Bounds on the magnetization curve of the spin-1/2 Heisenberg antiferromagnet on the pendant-spin PtS net, J = (1, 1, 1/3)

Spins 1/2 sit on the infinite PtS net with one extra site hanging from every site. Its 3D cell has eight sites (A1, A2, B1, B2, C1, C2, D1, D2), and B1(0,1,0) is B1 shifted by (0,1,0) cells. Each cell's twelve bonds form three symmetry classes:
class 1, J₁ = 1: A1–B1, A1–B1(0,1,0), A1–B2, A1–B2(0,1,0), A2–B1, A2–B1(1,0,0), A2–B2(0,0,−1), A2–B2(1,0,−1) (making a connected net)
class 2, J₂ = 1: A1–C2, A2–C1 (to the pendant sites, making dimers)
class 3, J₃ = 1/3: B1–D1, B2–D2 (to the pendant sites, making dimers)
H = Σ J Sᵢ·Sⱼ − h Σ Sᶻᵢ counts each bond once, with ħ = 1. Bound the ground-state energy per site e at every h ≥ 0, and the field h* at which all spins become polarized.

Decimal bounds and ranges are rounded outwards (lower ends down, upper ends up). Gaps and the trial energy's size come from the rounded bounds.

Let c₁, c₂, c₃ be the mean of ⟨S·S⟩ over each class, and m that of ⟨Sᶻ⟩, which by site letter is m = (1/4)m(A) + (1/4)m(B) + (1/4)m(C) + (1/4)m(D). Then e = c₁ + (1/4)c₂ + (1/12)c₃ − hm. A piece with total spin T has Tᶻ ≤ T, so any rising line under its levels, plotted against T, is an operator inequality in Tᶻ. Averaged over the piece's symmetry copies, it holds for these means in any state. S₁, S₂, … are a piece's spins as listed, and a sum of spins shares its letter with its quantum number.

The bond A1–B1 has levels −3/4, 1/4 at T = 0, 1, so c₁ ≥ max[−3/4, m(A) + m(B) − 3/4].
The bond A1–C2 likewise gives c₂ ≥ max[−3/4, m(A) + m(C) − 3/4].
The bond B1–D1 likewise gives c₃ ≥ max[−3/4, m(B) + m(D) − 3/4].
(a) On the five-arm star {A1, B1, B2, C2, B1(0,1,0), B2(0,1,0)}, K = S₂+…+S₆ and T = S₁+K give S₁·K = (1/2)T(T+1) − (1/2)K(K+1) − 3/8. Its lowest level for each T is −3/4, −5/4, −7/4, 5/4 at T = 0, 1, 2, 3, and Tᶻ averages to m(A) + 4m(B) + m(C). So
  4c₁ + c₂ ≥ max[−7/4, 3m(A) + 12m(B) + 3m(C) − 31/4].
(b) On the square {A1, A1(0,1,0), B1(0,1,0), B2(0,1,0)} (opposite corners first), K = S₁+S₂, L = S₃+S₄ and T = K+L give K·L = (1/2)T(T+1) − (1/2)L(L+1) − (1/2)K(K+1). Its lowest level for each T is −2, −1, 1 at T = 0, 1, 2, and Tᶻ averages to 2m(A) + 2m(B). So
  4c₁ ≥ max[−2, 2m(A) + 2m(B) − 2, 4m(A) + 4m(B) − 3].
(c) On the two-arm star {A1, B1, C2}, K = S₂+S₃ and T = S₁+K give S₁·K = (1/2)T(T+1) − (1/2)K(K+1) − 3/8. Its lowest level for each T is −1, 1/2 at T = 1/2, 3/2, and Tᶻ averages to m(A) + m(B) + m(C). So
  c₁ + c₂ ≥ max[−1, (3/2)m(A) + (3/2)m(B) + (3/2)m(C) − 7/4].

Minimizing e under these, with c₁ ≤ 1/4, c₂ ≤ 1/4, c₃ ≤ 1/4, |m(A)| ≤ 1/2, |m(B)| ≤ 1/2, |m(C)| ≤ 1/2 and |m(D)| ≤ 1/2, gives a broken line:
h | optimal c₁, c₂, c₃ | optimal m(A), m(B), m(C), m(D) | e ≥
0 to 1 | −1/2, 1/4, −3/4 | 1/2, −1/2, 1/2, 1/2 | −1/2 − (1/4)h
1 to 3 | −3/8, −1/4, 0 | 0, 1/4, 1/2, 1/2 | −7/16 − (5/16)h
3 to 14/3 | −1/4, 0, 0 | 1/4, 1/4, 1/2, 1/2 | −1/4 − (3/8)h
above 14/3 | 1/4, 1/4, 1/4 | 1/2, 1/2, 1/2, 1/2 | 1/3 − (1/2)h
As e is concave in h, and its slope is at least −1/2, only the corners need proof, each by a positive combination of the inequalities:
  h = 0: e = (1/12)c₃ + (1/4)(4c₁ + c₂) ≥ −1/16 − 7/16 = −1/2
  h = 1: e = (1/6)(−m(C)) + (1/6)(−m(D)) + (1/12)(c₂ − m(A) − m(C)) + (1/12)(c₃ − m(B) − m(D)) + (1/6)(4c₁ + c₂) + (1/6)(2c₁ − m(A) − m(B)) ≥ −1/12 − 1/12 − 1/16 − 1/16 − 7/24 − 1/6 = −3/4
  h = 3: e = (5/12)(−m(C)) + (2/3)(−m(D)) + (1/12)(c₂ − m(A) − m(C)) + (1/12)(c₃ − m(B) − m(D)) + (5/12)(2c₁ − m(A) − m(B)) + (1/12)(2c₁ + 2c₂ − 3m(A) − 3m(B) − 3m(C)) ≥ −5/24 − 1/3 − 1/16 − 1/16 − 5/12 − 7/24 = −11/8
  h = 14/3: e = (5/6)(−m(C)) + (13/12)(−m(D)) + (5/6)(c₁ − m(A) − m(B)) + (1/12)(c₂ − m(A) − m(C)) + (1/12)(c₃ − m(B) − m(D)) + (1/12)(2c₁ + 2c₂ − 3m(A) − 3m(B) − 3m(C)) ≥ −5/12 − 13/24 − 5/8 − 1/16 − 1/16 − 7/24 = −2

Trial states give upper bounds. In the cone state the spins have azimuth 0° at A1, 0° at A2, 180° at B1, 180° at B2, 180° at C1, 180° at C2, 0° at D1, 0° at D2 in every cell, and one polar angle θ. So e ≤ −(1/3) sin²θ + (1/3) cos²θ − (1/2)h cos θ, which is least at cos θ = (3/8)h, up to 1.
State 1 has A1, A2, D1 and D2 down and the rest up: c₁ = −1/4, c₂ = −1/4, c₃ = −1/4 and m = 0, so e ≤ −1/3.
State 2 has A1 and A2 down and the rest up: c₁ = −1/4, c₂ = −1/4, c₃ = 1/4 and m = 1/4, so e ≤ −7/24 − (1/4)h.
State 3 has all spins up: c₁ = 1/4, c₂ = 1/4, c₃ = 1/4 and m = 1/2, so e ≤ 1/3 − (1/2)h.

The pieces are added one at a time below. Gaps are relative to 0.333, the size of the trial energy at h = 0. The last column is what the inequalities allow once e is at most the trial energy, before that is rounded.
h | e ≥ from bonds | with (a) | with (b) | with (c) | e ≤ | gap | m over its saturated value
0 | −1.000 | −0.500 | −0.500 | −0.500 | −0.333 (state 1) | 50% | ≤ 0.70
1 | −1.167 | −0.792 | −0.750 | −0.750 | −0.541 (state 2) | 63% | 0.08 to 0.80
2 | −1.417 | −1.115 | −1.075 | −1.063 | −0.791 (state 2) | 82% | 0.29 to 0.91
3 | −1.667 | −1.459 | −1.400 | −1.375 | −1.166 (state 3) | 63% | 0.44 to 1.00
4 | −1.917 | −1.803 | −1.775 | −1.750 | −1.666 (state 3) | 25% | 0.61 to 1.00

Above h = 14/3 the lower bound equals the polarized state's energy, so h* ≤ 14/3. The cone is lower than that state up to h = 8/3. Small tilts εu, with u = 8, 8, −7, −7, −1, −1, 0, 0 on A1, A2, B1, B2, C1, C2, D1, D2, do better. As Σ(uᵢ − uⱼ)² is 1800, 162 and 98 by class, they change a cell's energy by ε²/2 times hΣSᵢuᵢ² − ΣJSᵢSⱼ(uᵢ − uⱼ)² = 114h − 1496/3, which is negative for h < 748/171. So 4.374 ≤ h* ≤ 4.667.